The anatomy of a DQG certificate for triplet NbF, (10e, 9o)

The bond length is set to 1.82 Å. H is the Coulomb Hamiltonian of 10 electrons in the 9 natural orbitals of a ³A₂ CASSCF/def2-SVP (core potential on Nb) solution, with 6 inner orbitals (4 a₁, 1 b₁, 1 b₂) kept full. This finite model is defined by its integrals in double precision, and its lower bounds say nothing about the continuum.

Orbitals (C2v labels; main atomic weights; outer means beyond the valence shells):
1 (a₁): F 2sσ
2 (b₁), 3 (b₂): F 2pπ
4 (a₁): σ; F 2p 84%, Nb 4d 11%
5 (a₁), 6 (a₂): Nb 4dδ
7 (a₁): partly outer F pσ
8 (b₁), 9 (b₂): partly outer F pπ

The determinant Φ with occupations |222211000⟩ and unpaired spins up lies at −155.6745 hartree. E is H's lowest triplet eigenvalue, in millihartree (mEh) from there, and −E will be called the correlation energy. Which spin and symmetry blocks of the D, Q and G conditions carry the lower bound, and which squares hold its slack?

Energy bounds are rounded outwards (lower ones down, upper ones up). The gaps and percentages that follow come from the printed numbers, except the channels' shares in Φ and Ψ, which are rounded to add up to 100%.

⟨H⟩ is linear in the one- and two-electron density matrices (the moments), so its minimum under conditions that every state obeys is a lower bound, here certified in interval arithmetic. The minimizing moments are called the optimum. With annihilators a, occupations n = a†a and their total N, ⟨B†B⟩ ≥ 0 for any linear combination B of monomials aa (D), a†a† (Q) or a†a (G). For aaa (T1) or a†aa (T2), the three-electron terms cancel in ⟨B†B + BB†⟩ ≥ 0. T2′ is ⟨B†B + CC†⟩ ≥ 0, where C is of type a†aa and B adds single annihilators to it. The moments are averaged over the triplet (Φ's and Ψ's below, too), and obey the sum rules ⟨S²⟩ = 2 and ⟨X(N − 10)⟩ = 0 for X = 1 or a†a. So the 10 electrons form 14 singlet and 31 triplet pairs, and the 8 holes 9 and 19. The singlet operators are P(p,q) = (a_p↑a_q↓ + a_q↑a_p↓)/√2, P(p,p) = a_p↑a_p↓ and C(p,q) = (a†_p↑a_q↑ + a†_p↓a_q↓)/√2, and the triplets are represented by R(p,q) = a_p↑a_q↑ and M(p,q) = a†_p↑a_q↓. Each condition thus splits into a singlet and a triplet channel, which are matrices with a row for each operator.

Full CI (1,904 ³A₂ functions) gives a state Ψ with the leading weights |222211000⟩ 0.967, |211211011⟩ 0.0066, |212111110⟩ 0.0065, |221111101⟩ 0.0065, |222011200⟩ 0.0040, |202211020⟩ 0.0038 and occupations 1.999, 1.978, 1.978, 1.978, 1.000, 1.000, 0.023, 0.022, 0.022. Ψ proves E ≤ −107.164 and is numerically exact, so a lower bound's gap to that is its own slack. DQG gives E ≥ −112.79 in 0.2 s, a gap of 5.626 mEh, or 5.2% of the correlation energy.

The multipliers found write H − L = Σ w B†B, with L the bound and w ≥ 0 in mEh, up to the sum rules and the spin average. So in Φ the squares add up to −L = 112.79 mEh. These are the largest, with the leading terms of each normalized B (all such details are uncertified).
block | terms of B that annihilate Φ | its other terms | w | ⟨B†B⟩ in Φ | product
G singlet A₁ | 0.51 C(4,7) + 0.46 C(2,8) + 0.46 C(3,9) + … | −0.35 C(5,5) − 0.35 C(6,6) + 0.11 C(8,2) + 0.11 C(9,3) + 0.11 C(7,4) + … | 2385 | 0.036 | 85.9
G triplet A₁ | 0.43 M(4,7) + 0.40 M(2,8) + 0.40 M(3,9) + … | −0.04 M(8,2) − 0.04 M(9,3) − 0.04 M(7,4) + 0.01 M(7,1) + … | 1324 | 0.0046 | 6.09
G singlet A₁ | 0.32 C(4,7) + 0.25 C(2,8) + 0.25 C(3,9) + … | 0.54 C(5,5) + 0.54 C(6,6) − 0.20 C(4,4) − 0.16 C(1,1) − 0.10 C(2,2) + … | 419 | 0.011 | 4.61
G triplet A₁ | 0.43 M(4,7) − 0.39 M(7,7) − 0.32 M(4,4) + … | −0.04 M(7,4) − 0.03 M(8,2) − 0.03 M(9,3) + 0.01 M(5,5) + 0.01 M(6,6) + … | 900 | 0.0034 | 3.06
That is 88% of the sum.

In Ψ they add up to the gap, and the bound would be exact if every B annihilated Ψ. These are the largest there.
block | terms of B that annihilate Φ | its other terms | w | ⟨B†B⟩ in Ψ | product
G singlet A₁ | 0.51 C(4,7) + 0.46 C(2,8) + 0.46 C(3,9) + … | −0.35 C(5,5) − 0.35 C(6,6) + 0.11 C(8,2) + 0.11 C(9,3) + 0.11 C(7,4) + … | 2385 | 0.00028 | 0.668
G singlet A₁ | 0.32 C(4,7) + 0.25 C(2,8) + 0.25 C(3,9) + … | 0.54 C(5,5) + 0.54 C(6,6) − 0.20 C(4,4) − 0.16 C(1,1) − 0.10 C(2,2) + … | 419 | 0.00076 | 0.318
D triplet A₁ | 0.64 R(4,7) + 0.55 R(2,8) + 0.55 R(3,9) + … | none above 0.01 | 1799 | 0.00017 | 0.306
D triplet A₂ | 1.00 R(8,9) + … | −0.09 R(5,6) + 0.04 R(2,3) | 116 | 0.0025 | 0.290
That is 28% of the sum.

Each channel's share of those two sums, over all its squares before rounding, and the bound without it:
channel | rows | in Φ | in Ψ | E ≥ without it | factor on the gap
D singlet | 45 | 3% | 9% | −116.87 | ×1.73
D triplet | 36 | < 1% | 12% | −116.55 | ×1.67
Q singlet | 45 | 5% | 7% | −123.29 | ×2.87
Q triplet | 36 | 1% | 3% | −113.15 | ×1.06
G singlet | 81 | 81% | 51% | −1050 | ×168
G triplet | 81 | 10% | 18% | −126.09 | ×3.36

Without the G singlet, the optimum violates G, for example on orbitals 8, 9 [partly outer F pπ]. Take B₁ = a†₈↑a₉↑ and B₂ = a†₈↓a₉↓.
rounded mean of | Ψ | optimum
B₁†B₁ = (1−n₈↑)n₉↑ = n₉↑ − n₈↑n₉↑ | 0.010 | −0.025
B₂†B₂ = (1−n₈↓)n₉↓ = n₉↓ − n₈↓n₉↓ | 0.010 | −0.025
B₁†B₂ = a†₉↑a₈↑a†₈↓a₉↓ = −a†₈↓a†₉↑a₉↓a₈↑ | 0.001 | −0.096
The last column's −0.025 for B₁ is already impossible, and the cross term makes it worse. For B = B₁ + B₂, ⟨B†B⟩ = −0.025 − 0.025 − 2×0.096 = −0.242, against 0.022 in Ψ.

Without the G triplet, the optimum violates G, for example on orbitals 4 [σ] and 7 [partly outer F pσ]. Take B₁ = a†₄↑a₄↓ and B₂ = a†₇↑a₇↓.
rounded mean of | Ψ | optimum
B₁†B₁ = (1−n₄↑)n₄↓ = n₄↓ − n₄↑n₄↓ | 0.007 | 0.003
B₂†B₂ = (1−n₇↑)n₇↓ = n₇↓ − n₇↑n₇↓ | 0.007 | 0.002
B₁†B₂ = a†₄↓a₄↑a†₇↑a₇↓ = a†₄↓a†₇↑a₇↓a₄↑ | −0.006 | −0.007
In the last column the cross term's size exceeds the Cauchy–Schwarz limit √(0.003×0.002) = 0.002. For B = B₁ + B₂, ⟨B†B⟩ = 0.003 + 0.002 − 2×0.007 = −0.009, against 0.002 in Ψ.

Without the Q singlet, the optimum violates Q, for example on orbitals 4 [σ] and 5 [Nb 4dδ]. Take B₁ = a†₄↑a†₄↓ and B₂ = a†₅↑a†₅↓.
rounded mean of | Ψ | optimum
B₁†B₁ = (1−n₄↑)(1−n₄↓) = 1 − n₄↑ − n₄↓ + n₄↑n₄↓ | 0.004 | 0.001
B₂†B₂ = (1−n₅↑)(1−n₅↓) = 1 − n₅↑ − n₅↓ + n₅↑n₅↓ | 0.000 | −0.005
B₁†B₂ = a₄↓a₄↑a†₅↑a†₅↓ = a†₅↑a†₅↓a₄↓a₄↑ | 0.000 | −0.043
The last column's −0.005 for B₂ is already impossible, and the cross term makes it worse. For B = B₁ + B₂, ⟨B†B⟩ = 0.001 − 0.005 − 2×0.043 = −0.090, against 0.004 in Ψ.

Without the D singlet, the optimum violates D, for example on orbitals 5 [Nb 4dδ] and 7 [partly outer F pσ]. Take B₁ = a₅↓a₅↑ and B₂ = a₇↓a₇↑.
rounded mean of | Ψ | optimum
B₁†B₁ = n₅↑n₅↓ | 0.000 | 0.011
B₂†B₂ = n₇↑n₇↓ | 0.005 | 0.006
B₁†B₂ = a†₅↑a†₅↓a₇↓a₇↑ | 0.000 | −0.054
In the last column the cross term's size exceeds the Cauchy–Schwarz limit √(0.011×0.006) = 0.008. For B = B₁ + B₂, ⟨B†B⟩ = 0.011 + 0.006 − 2×0.054 = −0.091, against 0.005 in Ψ.

Without the D triplet, the optimum violates D, for example on orbitals 5, 6 [Nb 4dδ] and 8, 9 [partly outer F pπ]. Take B₁ = a₆↑a₅↑ and B₂ = a₉↑a₈↑.
rounded mean of | Ψ | optimum
B₁†B₁ = n₅↑n₆↑ | 0.333 | 0.333
B₂†B₂ = n₈↑n₉↑ | 0.001 | 0.003
B₁†B₂ = a†₅↑a†₆↑a₉↑a₈↑ | 0.001 | 0.050
In the last column the cross term's size exceeds the Cauchy–Schwarz limit √(0.333×0.003) = 0.032. For B = B₁ − 5B₂, ⟨B†B⟩ = 0.333 + 25×0.003 − 10×0.050 = −0.092, against 0.348 in Ψ.

Dropping a single symmetry block of G gives these lower bounds, and factors on the gap.
symmetry | rows | singlet | triplet
A₁ | 25 | −996 (×158) | −125.64 (×3.28)
A₂ | 16 | −115.84 (×1.54) | −113.01 (×1.04)
B₁ | 20 | −117.43 (×1.82) | −112.81 (×1.00)
B₂ | 20 | −117.43 (×1.82) | −112.81 (×1.00)

Adding three-index channels to DQG, one at a time:
added | rows | E ≥ | gap closed | seconds
T1 doublet | 240 | −109.76 | 54% | 0.4
T1 quartet | 84 | −111.35 | 26% | 0.3
T2′ doublet | 738 | −107.478 | 94% | 2.9
T2′ quartet | 324 | −109.93 | 51% | 0.6
all four | 1386 | −107.478 | 94% | 3.7